Raising a lower bound a few operators at a time: one B–H σ bond and one B–N π bond of aminoborane

Aminoborane (BH₄N, SMILES BN). Bond lengths in Å: B–N 1.38; B–H4 1.17. We keep 4 electrons in 4 localized RHF/cc-pVDZ orbitals, and freeze the other 12. Filled in the mean field: 1 = σ(B–H4), 2 = π(B–N). Empty: 3 = π*(B–N), 4 = σ*(B–H4).

Let a_p and b_p remove an up and a down electron from orbital p, and E_pq = a_p†a_q + b_p†b_q. Then H = Σ h_pq E_pq + ½ Σ (pq|rs) (E_pq E_rs − δ_qr E_ps) is defined by these rounded integrals, with h_pq = h_qp and (pq|rs) = (qp|rs) = (rs|pq). Any others are set to zero. That can drop small repulsion integrals, apart from their mean field, which we add to h. With that and the rounding, this H is only a model of the active space. Energies are in millihartree.
h11 = −1734, h22 = −1545, h33 = −1215, h44 = −920, h14 = −31, h23 = 17
(11|11) = 640, (11|22) = 273, (11|33) = 390, (11|44) = 588, (22|22) = 567, (22|33) = 392, (22|44) = 295, (33|33) = 460, (33|44) = 409, (44|44) = 588
(12|12) = 4, (13|13) = 30, (14|14) = 134, (23|23) = 82, (24|24) = 4, (34|34) = 27
(11|14) = −51, (11|23) = 50, (22|14) = 43, (22|23) = −108, (33|14) = 70, (33|23) = 21, (44|14) = −39, (44|23) = 49
(12|13) = 10, (12|24) = 3, (12|34) = 9, (13|24) = 9, (13|34) = 25, (14|23) = 12, (24|34) = 9

E₀ is the lowest energy of this finite-basis H for N↑ = 2 up and N↓ = 2 down electrons. Write u_p = a_p†a_p and d_p = b_p†b_p for the occupations. ⟨H⟩ is linear in the moments, the expectation values of normal-ordered products, which make up the reduced density matrices (RDMs). As H is real, we can take the state to be real, so that a product and its adjoint have the same moment. We also average every state over exchanging up and down, so that ⟨d1⟩ = ⟨u1⟩ and so on. Minimizing ⟨H⟩ over all values of the moments that meet a chosen set of necessary conditions is a semidefinite program, and gives a lower bound (the variational 2-RDM method, or bootstrap).

The N-representability conditions that we impose are:
- Sum rules: ⟨(N↑ − 2)X⟩ = ⟨(N↓ − 2)X⟩ = 0, where X is 1, a_p†a_q or b_p†b_q.
- Products of occupations have the moments of some probability distribution over determinants. Any other moment has the box bounds ±0.5.
- The square O†O has ⟨O†O⟩ ≥ 0 for every real combination O of the operators in a chosen basis, so that their moment matrix ⟨A†B⟩ is positive semidefinite. It has a block for each way of changing N↑ and N↓, up to exchanging them: a†a (with b†b and 1), a†b, aa, ba, a†a†, a†b†, a and a†. Complete blocks give the P (pair), Q (hole pair) and G (particle–hole) conditions.

This H is small enough to diagonalize, so we do that first. To make a trial state, we take the main kets of the exact lowest state, and optimize and round their amplitudes. This trial state, which we don't normalize, gives an upper bound. In its kets, pq creates the singlet pair a_p†b_q† + a_q†b_p†, and pp creates a_p†b_p†.
ψ = 100|11 22⟩ − 9|11 33⟩ − 8|22 44⟩ + 3|11 23⟩ − 2|22 33⟩ + |12 34⟩
Its energy is U ≈ −4286.184, and its correlation energy, counted from its first ket, is 19.2. The orbitals hold 1.99, 1.98, 0.02 and 0.01 electrons. By the gap we mean U minus the lower bound, and by a gain or loss a rise or fall of the lower bound. We also solve with complete blocks beforehand, and use that bound and E₀ to judge our progress and decide when to stop.

We start from 44 operators, and add 4 by a quick search that, after each solve, takes the candidate with the highest estimated gain per operator. That gives this basis:
Complete blocks: a†b, aa, ba, a†a†
Block a†a: a2†a3, a4†a1, b1†b4, b3†b2
The bound is then −4290.72.

At each step we look for single operators or small groups that would rule out the current minimizer, and shortlist them, mainly by cheap estimates that use ψ. We try each candidate by solving again, and keep the one that raises the bound most per operator. Those that we show or work through are picked afterwards: the winner, and a sample that favours large gains and violations. Choices are made before rounding, and ties or very near ties are broken arbitrarily. Gains, losses and computed bounds follow from the rounded gaps, so a very small gain or loss shows as zero. Moments, matrix entries, weights and other diagnostics are each rounded from unrounded values, so they can disagree in the last digits, or show as zero when small. Numbers are computed in floating point unless they are called proved. Proved bounds are rounded outwards, and the windows between them come from the printed numbers, as do percentages. By the minimizer we mean the optimal moments, taken near their analytic centre if they aren't unique.

The dual solution is a certificate: it writes ⟨H⟩ as the bound plus nonnegative terms, such as weighted squares. A term's slack is its value in ψ, so the slacks add up to the gap and show where the bound, or ψ, falls short. In a tight certificate, an operator's square can therefore have a large weight only if the operator nearly annihilates ψ. A certificate's split into squares isn't unique, so squares that we quote in different places can come from different splits. If a square averages to −v at the minimizer, forcing it up to zero should raise the bound by about kv²/2, where k is its stiffness. A new operator often gains more than that, since it allows other squares too. One extra solve gives the stiffness of every square: 1/k = gᵀ(∇²Φ)⁻¹g, where g is the gradient of that average with respect to the independent moments, and Φ = −μ Σ log det is the interior-point solver's barrier, summed over the blocks and scalar inequalities, at the central path's point with μ = gap/200.

Step 1. The gap is 4.54. We try 23 candidates, and show 9.
Terms with most slack, taking at most one from each block: the square of a1†b3 − 0.86 a3†b4 − 0.54 a1†b2 + 0.53 a2†b4 + … with weight 138 has 1.8; the square of b4a3 + b3a4 + 0.89 b4a2 + 0.89 b2a4 + … with weight 22 has 0.5.
(a) The minimizer has ⟨a1†b2†b3a4⟩ = −0.07 (−0.01 in ψ; coefficient 48 in ⟨H⟩, counting every term with this moment). For A = b1†b4, B = a3†a2 and C = a4†a1,
⟨A†A⟩ = ⟨u4⟩ − ⟨u1u4⟩ = 0.0082
⟨A†B⟩ = ⟨a1†b2†b3a4⟩ = −0.072, ⟨B†B⟩ = ⟨u2⟩ − ⟨u2u3⟩ = 0.99
⟨A†C⟩ = ⟨a1†b1†b4a4⟩ = −0.089, ⟨B†C⟩ = −⟨a1†a3†a4a2⟩ = 0.00, ⟨C†C⟩ = ⟨u1⟩ − ⟨u1u4⟩ = 0.99
So O = A + 0.1B + 0.1C has ⟨O†O⟩ = −0.0042, against 0.0086 in ψ.
Adding a3†a2 would give the enlarged matrix the lowest eigenvalue −0.0052, whose eigenvector's square has stiffness 63000, which suggests a gain of 0.85. It gains 1.54.
(b) The minimizer has ⟨a1†b2†b3a4⟩ = −0.07 (−0.01 in ψ; coefficient 48 in ⟨H⟩). For A = b1†b4, B = b2†b3, C = a3†a2 and D = a4†a1,
⟨A†A⟩ = ⟨u4⟩ − ⟨u1u4⟩ = 0.008
⟨A†B⟩ = −⟨a1†a3†a4a2⟩ = −0.002, ⟨B†B⟩ = ⟨u3⟩ − ⟨u2u3⟩ = 0.012
⟨A†C⟩ = ⟨a1†b2†b3a4⟩ = −0.072, ⟨B†C⟩ = ⟨a2†b2†b3a3⟩ = −0.101, ⟨C†C⟩ = ⟨u2⟩ − ⟨u2u3⟩ = 0.99
⟨A†D⟩ = ⟨a1†b1†b4a4⟩ = −0.089, ⟨B†D⟩ = ⟨a1†b2†b3a4⟩ = −0.072, ⟨C†D⟩ = −⟨a1†a3†a4a2⟩ = 0.00, ⟨D†D⟩ = ⟨u1⟩ − ⟨u1u4⟩ = 0.99
So O = A + B + 0.2C + 0.2D has ⟨O†O⟩ = −0.038, against 0.023 in ψ.
Adding a3†a2 and b2†b3 would give eigenvalue −0.020 and stiffness 6800, so we expect 1.4. They gain 1.62, and separately they gain 1.54 and 0.33.
Gains from other candidates: a1†a4 and b4†b1 → 1.56; d2 → 0.04; a1†b1†, a2†b2† and a3†b3† → 0.33; a1†b1†, a3†b3† and a4†b4† → 0.41; a2†b2† and a2†b3† → 0.15; a2†b2† and a3†b2† → 0.15; a2†b2†, a3†b2† and a4†b1† → 0.20.
We keep a3†a2, which moves an electron from π(B–N) to π*(B–N). The new certificate has a3†a2 in the square of b1†b4 + 0.08 a4†a1 + 0.05 a2†a3 + 0.024 a3†a2 + …, with weight 876, and its cross terms with a3†a2 supply 42 of the coefficient 48 of ⟨a1†b2†b3a4⟩ in ⟨H⟩.

Step 2. The gap is 3.00. We try 22 candidates, and show 7.
Terms with most slack: the square of a1†b3 − 0.7 a3†b4 − 0.5 a4†b3 − 0.32 a1†b2 + … with weight 110 has 0.9; the square of b3a3 + 0.4 b4a4 − 0.23 b4a1 − 0.23 b1a4 + … with weight 200 has 0.7.
The minimizer has ⟨a1†a3†a4a2⟩ = 0.004 (−0.002 in ψ; coefficient −12 in ⟨H⟩) and ⟨u1⟩ = 0.988 (0.993 in ψ). For A = a3†a4, B = a2†a1 and C = b2†b1,
⟨A†A⟩ = ⟨u4⟩ − ⟨u3u4⟩ = 0.0032
⟨A†B⟩ = ⟨a1†a3†a4a2⟩ = 0.0043, ⟨B†B⟩ = ⟨u1⟩ − ⟨u1u2⟩ = 0.0077
⟨A†C⟩ = ⟨a1†b3†b4a2⟩ = −0.0023, ⟨B†C⟩ = ⟨a1†b2†b1a2⟩ = 0.0047, ⟨C†C⟩ = ⟨u1⟩ − ⟨u1u2⟩ = 0.008
So O = A − 0.8B + 0.6C has ⟨O†O⟩ = −0.0031, against 0.016 in ψ.
Adding a2†a1, a3†a4 and b2†b1 would give eigenvalue −0.0016 and stiffness 5500, so we expect 0.01. They gain 0.01.
Other candidates:
add | lowest eigenvector of the enlarged matrix | eigenvalue −v | eigenvector's square in ψ | k | kv²/2 | gain
b2†b3 | 0.7 b1†b4 + 0.7 b2†b3 + 0.09 a3†a2 + 0.07 a4†a1 + … | −0.0079 | 0.00088 | 5600 | 0.17 | 0.08
d3 | 0.9 b1†b4 + 0.3 d3 + 0.08 a4†a1 + 0.03 a2†a3 + … | −0.0018 | 0.0010 | 49000 | 0.08 | 0.11
a1†b1†, a2†b2†, a3†b3† | 0.8 a2†b2† + 0.6 a1†b1† + 0.1 a3†b3† | −0.011 | 0.0039 | 16000 | 1.0 | 0.67
a1†b1†, a3†b3†, a4†b4† | a1†b1† + 0.08 a4†b4† + 0.07 a3†b3† | −0.0048 | 0.0029 | 66000 | 0.76 | 0.92
a2†b2†, a2†b3† | 0.9 a2†b3† − 0.5 a2†b2† | −0.0026 | 0.00052 | 94000 | 0.32 | 0.59
a2†b2†, a3†b2† | 0.9 a3†b2† − 0.5 a2†b2† | −0.0026 | 0.00052 | 94000 | 0.32 | 0.59
We keep a1†b1†, a3†b3† and a4†b4†. To see why a1†b1† and a4†b4† go together, note that a1†b1†|22 44⟩ = a4†b4†|11 22⟩. These kets have amplitudes −8 and 100 in ψ, so they cancel in a1†b1† + 0.08 a4†b4†. Its square averages to 0.00046 in ψ, against 0.0067 for a1†b1† alone. The new certificate has a4†b4† in the square of a1†b1† + 0.08 a4†b4† + 0.04 a3†b3†, with weight 505, and its cross terms with a4†b4† supply 82 of the coefficient 268 of ⟨a1†b1†b4a4⟩ in ⟨H⟩.

Step 3. The gap is 2.075. We try 20 candidates, and show 7.
Terms with most slack: the square of a1†b3 − 0.88 a3†b4 − 0.76 a4†b3 − 0.59 a2†b1 + … with weight 33 has 0.37; the square of b1†b4 + 0.08 a4†a1 + 0.04 a2†a3 + 0.03 a3†a2 + … with weight 776 has 0.37; the square of a1†b1† + 0.08 a4†b4† + 0.04 a3†b3† with weight 505 has 0.27.
The off-diagonal moments that lower the minimizer's energy most, relative to ψ, are ⟨a2†b2†b3a3⟩ = −0.097 (−0.088 in ψ; coefficient 164 in ⟨H⟩), ⟨d2a2†a3⟩ = 0.0325 (0.0295 in ψ; coefficient −432 in ⟨H⟩) and ⟨a1†b1†b3a3⟩ = −0.041 (−0.020 in ψ; coefficient 60 in ⟨H⟩).
The minimizer has ⟨a1†a3†a4a2⟩ = 0.004 (−0.002 in ψ; coefficient −12 in ⟨H⟩) and ⟨a1†b2†b3a4⟩ = −0.029 (−0.010 in ψ; coefficient 48 in ⟨H⟩). For A = a2†a3, B = a1†a4 and C = b3†b2,
⟨A†A⟩ = ⟨u3⟩ − ⟨u2u3⟩ = 0.0112
⟨A†B⟩ = −⟨a1†a3†a4a2⟩ = −0.0044, ⟨B†B⟩ = ⟨u4⟩ − ⟨u1u4⟩ = 0.007
⟨A†C⟩ = ⟨a2†b2†b3a3⟩ = −0.097, ⟨B†C⟩ = ⟨a1†b2†b3a4⟩ = −0.029, ⟨C†C⟩ = ⟨u2⟩ − ⟨u2u3⟩ = 0.99
So O = A + 0.7B + 0.1C has ⟨O†O⟩ = −0.0051, against 0.0052 in ψ.
Adding a1†a4 would give eigenvalue −0.0035 and stiffness 7100, so we expect 0.043. It gains 0.035.
Other candidates:
add | eigenvector | −v | in ψ | k | kv²/2 | gain
u3 | b1†b4 + 0.2 u3 + 0.08 a4†a1 + 0.06 a2†a3 + … | −0.00079 | 0.00093 | 390000 | 0.12 | 0.201
b2†b3 | 0.7 b1†b4 + 0.7 b2†b3 + 0.09 a3†a2 + 0.08 a4†a1 + … | −0.0092 | 0.0010 | 6300 | 0.27 | 0.092
a2†b2† | 0.7 a2†b2† + 0.7 a1†b1† + 0.1 a3†b3† + 0.06 a4†b4† | −0.0071 | 0.00050 | 6800 | 0.17 | 0.164
a2†b3† | 0.7 a1†b1† + 0.7 a2†b3† + 0.06 a4†b4† + 0.05 a3†b3† | −0.0026 | 0.00038 | 54000 | 0.18 | 0.113
a3†b2† | 0.7 a1†b1† + 0.7 a3†b2† + 0.06 a4†b4† + 0.05 a3†b3† | −0.0026 | 0.00038 | 54000 | 0.18 | 0.113
a4†b1† | 0.9 a1†b1† − 0.3 a4†b1† + 0.08 a4†b4† + 0.04 a3†b3† | −0.00013 | 0.00052 | 640000 | 0.005 | 0.035
We keep u3, which counts the up electrons in π*(B–N).

Step 4. The gap is 1.874. We try 20 candidates, and show 7.
(a) The minimizer has ⟨a1†b1†b2a2⟩ = −0.003 (0.002 in ψ; coefficient 8 in ⟨H⟩) and ⟨a1†b1†b3a3⟩ = −0.041 (−0.020 in ψ; coefficient 60 in ⟨H⟩). For A = a2†b2†, B = a1†b1† and C = a3†b3†,
⟨A†A⟩ = 1 − 2⟨u2⟩ + ⟨u2d2⟩ = 0.0087
⟨A†B⟩ = ⟨a1†b1†b2a2⟩ = −0.0027, ⟨B†B⟩ = 1 − 2⟨u1⟩ + ⟨u1d1⟩ = 0.008
⟨A†C⟩ = ⟨a2†b2†b3a3⟩ = −0.094, ⟨B†C⟩ = ⟨a1†b1†b3a3⟩ = −0.041, ⟨C†C⟩ = 1 − 2⟨u3⟩ + ⟨u3d3⟩ = 0.99
So O = A + 0.6B + 0.1C has ⟨O†O⟩ = −0.0055, against 0.0023 in ψ.
Adding a2†b2† would give eigenvalue −0.0073 and stiffness 8500, so we expect 0.23. It gains 0.137.
(b) The minimizer has ⟨a1†b1†b3a2⟩ = −0.0024 (0.0006 in ψ; coefficient 40 in ⟨H⟩) and ⟨a1†b1†b3a3⟩ = −0.041 (−0.020 in ψ; coefficient 60 in ⟨H⟩). For A = a1†b1†, B = a2†b3†, C = a3†b3† and D = a4†b4†,
⟨A†A⟩ = 1 − 2⟨u1⟩ + ⟨u1d1⟩ = 0.0081
⟨A†B⟩ = ⟨a1†b1†b3a2⟩ = −0.0024, ⟨B†B⟩ = 1 − ⟨u2⟩ − ⟨u3⟩ + ⟨u2d3⟩ = 0.0010
⟨A†C⟩ = ⟨a1†b1†b3a3⟩ = −0.041, ⟨B†C⟩ = −⟨a2†a3⟩ + ⟨d3a2†a3⟩ = −0.031, ⟨C†C⟩ = 1 − 2⟨u3⟩ + ⟨u3d3⟩ = 0.99
⟨A†D⟩ = ⟨a1†b1†b4a4⟩ = −0.080, ⟨B†D⟩ = ⟨a2†b3†b4a4⟩ = 0.000, ⟨C†D⟩ = ⟨a3†b3†b4a4⟩ = 0.00, ⟨D†D⟩ = 1 − 2⟨u4⟩ + ⟨u4d4⟩ = 0.99
So O = A + B + 0.1C + 0.1D has ⟨O†O⟩ = −0.0063, against 0.0031 in ψ.
Adding a2†b3† would give eigenvalue −0.0037 and stiffness 49000, so we expect 0.34. It gains 0.138.
Gains from other candidates: a1†a4 → 0.063; a2†a1, a4†a3 and b3†b4 → 0.022; b2†b3 → 0.098; d3 → 0.049; a3†b2† → 0.138.
We keep a2†b3†, which puts a pair into π(B–N) and π*(B–N). Since a2†b3† puts an electron into the nearly full π(B–N), it nearly annihilates ψ, and its square averages to only 0.0010 there. The new certificate has a2†b3† in the square of a1†b1† + 0.08 a4†b4† + 0.05 a2†b3† + 0.04 a3†b3†, with weight 484.

Step 5. The gap is 1.736. We try 18 candidates, and show 6.
add | eigenvector | −v | in ψ | k | kv²/2 | gain
a1†a4 | 0.8 a2†a3 + 0.6 a1†a4 + 0.2 u3 + 0.09 b3†b2 + … | −0.0041 | 0.0042 | 6900 | 0.058 | 0.055
a1†a4, b4†b1 | 0.7 a1†a4 + 0.7 a2†a3 + 0.2 u3 + 0.08 b3†b2 + … | −0.010 | 0.0012 | 6200 | 0.31 | 0.143
a2†a1, a3†a4, b3†b4 | 0.6 a2†a1 + 0.6 b3†b4 − 0.6 a3†a4 | −0.0014 | 0.0073 | 12000 | 0.012 | 0.016
u4 | 0.8 a2†a3 − 0.5 u4 + 0.4 b1†b4 + 0.2 u3 + … | −0.00048 | 0.0024 | 11000 | 0.001 | 0.017
b2†b3 | 0.7 b1†b4 + 0.7 b2†b3 + 0.08 a3†a2 + 0.08 a4†a1 + … | −0.0090 | 0.00093 | 6000 | 0.24 | 0.085
a2†b2† | 0.7 a2†b2† + 0.7 a1†b1† + 0.09 a3†b3† + 0.06 a4†b4† + … | −0.0090 | 0.00043 | 4100 | 0.17 | 0.157
We keep a2†b2†, which puts a pair into π(B–N). Since a2†b2† puts an electron into the nearly full π(B–N), it nearly annihilates ψ, and its square averages to only 0.0080 there. The new certificate has a2†b2† in the square of a2†b3† − 0.58 a2†b2† − 0.016 a1†b1† + …, with weight 404, and its cross terms with a2†b2† supply 7.4 of the coefficient 8 of ⟨a1†b1†b2a2⟩ in ⟨H⟩.

Step 6. The gap is 1.579. We try 18 candidates, and show 7.
(a) The minimizer has ⟨a1†a3†a4a2⟩ = 0.005 (−0.002 in ψ; coefficient −12 in ⟨H⟩) and ⟨a1†b2†b3a4⟩ = −0.027 (−0.010 in ψ; coefficient 48 in ⟨H⟩). For A = b1†b4, B = b2†b3, C = a3†a2 and D = a4†a1,
⟨A†A⟩ = ⟨u4⟩ − ⟨u1u4⟩ = 0.007
⟨A†B⟩ = −⟨a1†a3†a4a2⟩ = −0.0046, ⟨B†B⟩ = ⟨u3⟩ − ⟨u2u3⟩ = 0.010
⟨A†C⟩ = ⟨a1†b2†b3a4⟩ = −0.027, ⟨B†C⟩ = ⟨a2†b2†b3a3⟩ = −0.092, ⟨C†C⟩ = ⟨u2⟩ − ⟨u2u3⟩ = 0.99
⟨A†D⟩ = ⟨a1†b1†b4a4⟩ = −0.079, ⟨B†D⟩ = ⟨a1†b2†b3a4⟩ = −0.027, ⟨C†D⟩ = −⟨a1†a3†a4a2⟩ = 0.00, ⟨D†D⟩ = ⟨u1⟩ − ⟨u1u4⟩ = 0.99
So O = A + 0.9B + 0.1C + 0.1D has ⟨O†O⟩ = −0.016, against 0.0011 in ψ.
Adding b2†b3 would give eigenvalue −0.0088 and stiffness 6500, so we expect 0.25. It gains 0.078.
(b) The minimizer has ⟨a1†a3†a4a2⟩ = 0.005 (−0.002 in ψ; coefficient −12 in ⟨H⟩). For A = a1†a4, B = a2†a3 and C = b4†b1,
⟨A†A⟩ = ⟨u4⟩ − ⟨u1u4⟩ = 0.0072
⟨A†B⟩ = −⟨a1†a3†a4a2⟩ = −0.0046, ⟨B†B⟩ = ⟨u3⟩ − ⟨u2u3⟩ = 0.010
⟨A†C⟩ = ⟨a1†b1†b4a4⟩ = −0.079, ⟨B†C⟩ = ⟨a1†b2†b3a4⟩ = −0.027, ⟨C†C⟩ = ⟨u1⟩ − ⟨u1u4⟩ = 0.99
So O = A + 0.5B + 0.1C has ⟨O†O⟩ = −0.0035, against 0.0035 in ψ.
Adding a1†a4 and b4†b1 would give eigenvalue −0.0095 and stiffness 6600, so we expect 0.30. They gain 0.133, and separately they gain 0.060 and 0.000.
Gains from other candidates: a1†a4 → 0.060; a2†a1, a3†a4 and b2†b1 → 0.023; a2†a1, b2†b1 and b3†b4 → 0.023; u4 → 0.022; a1†b4† → 0.006.
We keep b2†b3, which moves an electron from π*(B–N) to π(B–N).

Step 7. The gap is 1.501. We try 17 candidates, and show 7.
Slack in each block or other part of the certificate, leaving out any that rounds to zero: determinants 0.22, a†a 0.36, a†b 0.43, aa 0.04, ba 0.29, a†a† 0.04, a†b† 0.12.
Terms with most slack: the square of b1†b4 + 0.08 a4†a1 + 0.06 u3 + 0.03 a2†a3 + … with weight 882 has 0.36; the square of a1†b4 + 0.35 a1†b1 − 0.18 a3†b3 + 0.11 a4†b4 + … with weight 528 has 0.23; the square of b3a3 + 0.1 b2a2 − 0.09 b3a2 − 0.09 b2a3 + … with weight 542 has 0.20.
Off the diagonal, the energy is lowered most by ⟨a1†b1†b3a3⟩ = −0.036 (−0.020 in ψ; coefficient 60 in ⟨H⟩), ⟨a1†b2†b3a4⟩ = −0.027 (−0.010 in ψ; coefficient 48 in ⟨H⟩) and ⟨u3a1†a4⟩ = −0.005 (0.000 in ψ; coefficient 180 in ⟨H⟩).
add | eigenvector | −v | in ψ | k | kv²/2 | gain
a1†a4, u2, d2, d3 | 0.6 b1†b4 + 0.4 d3 − 0.3 d2 + 0.3 u2 + … | −0.0049 | 0.00073 | 6700 | 0.080 | 0.069
a2†a1, a3†a4, b2†b1, b3†b4 | 0.5 a3†a4 + 0.5 b3†b4 + 0.5 a2†a1 + 0.5 b2†b1 | −0.0046 | 0.0044 | 47000 | 0.50 | 0.218
a3†a4, b2†b1, b3†b4 | 0.6 b2†b1 + 0.6 a3†a4 + 0.6 b3†b4 | −0.0019 | 0.0053 | 73000 | 0.13 | 0.052
u4 | 0.8 a2†a3 + 0.4 u4 − 0.4 b2†b3 − 0.2 u3 + … | −0.00045 | 0.0018 | 25000 | 0.003 | 0.004
d3 | 0.7 b1†b4 + 0.6 d3 − 0.4 u3 + 0.06 a4†a1 + … | −0.0031 | 0.00052 | 19000 | 0.091 | 0.045
a1†b4† | 0.8 a2†b2† + 0.6 a1†b4† + 0.07 a3†b3† − 0.04 a2†b3† + … | −0.00081 | 0.00034 | 10000 | 0.003 | 0.006
a3†b2† | 0.7 a2†b3† + 0.7 a3†b2† − 0.4 a2†b2† + 0.03 a1†b1† + … | −0.00017 | 0.00010 | 2200000 | 0.032 | 0.028
We keep a2†a1, a3†a4, b2†b1 and b3†b4. The new certificate has a2†a1 in the square of a3†a4 + b3†b4 + 0.8 a2†a1 + 0.8 b2†b1, with weight 30.

With 12 operators added, the bound is −4287.467 and the gap is 1.283. We stop here, because little is left to gain in this way.

To judge what completing one block would gain, we can add up kv²/2 over the negative eigenvectors that it would have at the last minimizer:
block | lowest eigenvalue | Σ kv²/2 | gain
a†a | −0.0040 | 0.34 | 0.319
a†b† | −0.0013 | 0.013 | 0.016
Completing every block, which gives all of P, Q and G, would leave a gap of 0.955. Adding the T1 and T2 conditions as well, ⟨O†O + OO†⟩ ≥ 0 for every cubic O, would leave 0.193.

To see which of the first 6 choices still matter, we take each out of the final basis in turn:
operators | gain when added | loss if removed now
a3†a2 | 1.54 | 1.127
a1†b1†, a3†b3†, a4†b4† | 0.92 | 0.696
u3 | 0.201 | 0.189
a2†b3† | 0.138 | 0.171
a2†b2† | 0.157 | 0.230
b2†b3 | 0.078 | 0.260

For a proof in whole numbers, we take the conditions that we chose, and leave out operators or split blocks wherever that loses little. We then search for whole numbers near their sum-of-squares certificate for 100⟨H⟩, by lattice reduction and simulated annealing, having found nothing good enough for 20⟨H⟩ or 40⟨H⟩. Each Gram matrix Z below is given by its lower triangle. It is positive semidefinite, since in Gaussian elimination no pivot is negative, and a zero pivot has only zeros beside it, and so Σ Z_AB ⟨A†B⟩ ≥ 0.

a3†a4: 3093
b3†b4: 3053 3092
a2†a1: 2439 2438 1958
b2†b1: 2437 2437 1934 1956
Pivots: 3093, 78, 23, 23

b1†b4: 63572
b2†b3: 5339 729
u3: 5400 447 480
a4†a1: 5371 455 456 454
a2†a3: 2366 48 209 199 327
a3†a2: 1617 163 136 137 45 44
b3†b2: 401 22 35 34 38 9 5
Pivots: 63572, 281, 21, 0.17, 148, 0.21, 0.04

a1†b4: 39608
a3†b3: −5370 28178
a1†b1: 19159 −3000 16035
a2†b3: 2968 1798 −1929 13138
a2†b2: −682 −8143 1541 −945 3817
a4†b4: 2401 4179 3030 −1767 −400 2510
a4†b1: −3234 370 −1487 −514 82 −159 270
a3†b2: −958 −1245 −71 −1394 495 −33 107 209
Pivots: 39608, 27450, 6762, 11097, 846, 524, 0.20, 0.21

a1†b3: 400
a1†b2: −200 137
Pivots: 400, 37

b3a3: 47528
b4a1: 2500 23827
b1a4: 2500 16430 23827
b4a4: 2571 −7079 −7079 10250
b2a3: −3734 1800 1800 1830 1969
b2a2: 4655 300 300 188 −391 457
b1a1: 1555 −564 −564 924 35 147 121
Pivots: 47528, 23695, 12485, 7508, 467, 0.21, 0.21

b4a3: 3966
b3a4: 3826 3966
b2a1: 164 164 7
b1a2: 164 164 7 7
Pivots: 3966, 275, 0.10, 0

a1†a2†: 1358
a2†a4†: 544 241
Pivots: 1358, 23

a1†b1†: 47779
a2†b3†: 1965 34409
a2†b2†: 253 −31459 31414
a4†b4†: 3871 −30 212 315
a3†b3†: 1445 −1795 1950 129 167
Pivots: 47779, 34328, 2564, 0.21, 0.21

Sum rules: (N↑ − 2)(17088 a1†a4 + 16000 a2†a3 + 17200 b1†b4 + 19600 b2†b3)
Subtract the averages of all these from 100⟨H⟩. For example, these coefficients of 100⟨H⟩ split as follows:
⟨a2†a3⟩: 6800 = 272 (a†a) − 4780 (a†b) + 66508 (a†b†) − 55200 (sum rules)
⟨u1a2†a3⟩: 16000 = 16000 (sum rules)
⟨d1a2†a3⟩: 20000 = 400 (a†b) + 19600 (sum rules)
⟨a1†b1†b3a3⟩: 6000 = 3110 (ba) + 2890 (a†b†)
⟨a1†b2†b3a4⟩: 4800 = 4144 (a†a) + 656 (ba)
⟨a1†b1†b4a4⟩: 26800 = 10742 (a†a) + 6468 (a†b) + 1848 (ba) + 7742 (a†b†)
⟨d2a2†a3⟩: −43200 = 900 (a†b) − 782 (ba) − 62918 (a†b†) + 19600 (sum rules)
⟨a2†b2†b3a3⟩: 16400 = 402 (a†a) + 2788 (a†b) + 9310 (ba) + 3900 (a†b†)
The part of the remainder that has only occupations is −115683 − 270557⟨u1⟩ − 214376⟨u2⟩ − 251509⟨u3⟩ − 295004⟨u4⟩ + 56356⟨u1u2⟩ + 72000⟨u1u3⟩ + 154826⟨u1u4⟩ + 32135⟨u1d1⟩ + 54723⟨u1d2⟩ + 78400⟨u1d3⟩ + 109824⟨u1d4⟩ + 63105⟨u2u3⟩ + 57959⟨u2u4⟩ + 28646⟨u2d2⟩ + 55369⟨u2d3⟩ + 59000⟨u2d4⟩ + 82585⟨u3u4⟩ + 26483⟨u3d3⟩ + 73868⟨u3d4⟩ + 50745⟨u4d4⟩.
Its lowest values on determinants, each averaged with its image under the exchange of up and down, are −428756 on u1u2d1d2, −428731 on u1u3d1d3, −428713 on u2u4d2d4, −428623.5 on u1u2d1d3, −428515 on u3u4d3d4 and −428494 on u2u4d3d4.
Every other moment cancels.
So E₀ ≥ −428756/100. The computed bound was −4287.467, so this shorter proof gives up 0.093.

With the trial state, we have proved −4287.560 ≤ E₀ ≤ −4286.184, a window of 1.376, or 7.2% of ψ's correlation energy. Our earlier diagonalization gave E₀ ≈ −4286.378, so the lower bound is off by 1.182 and the upper by 0.194.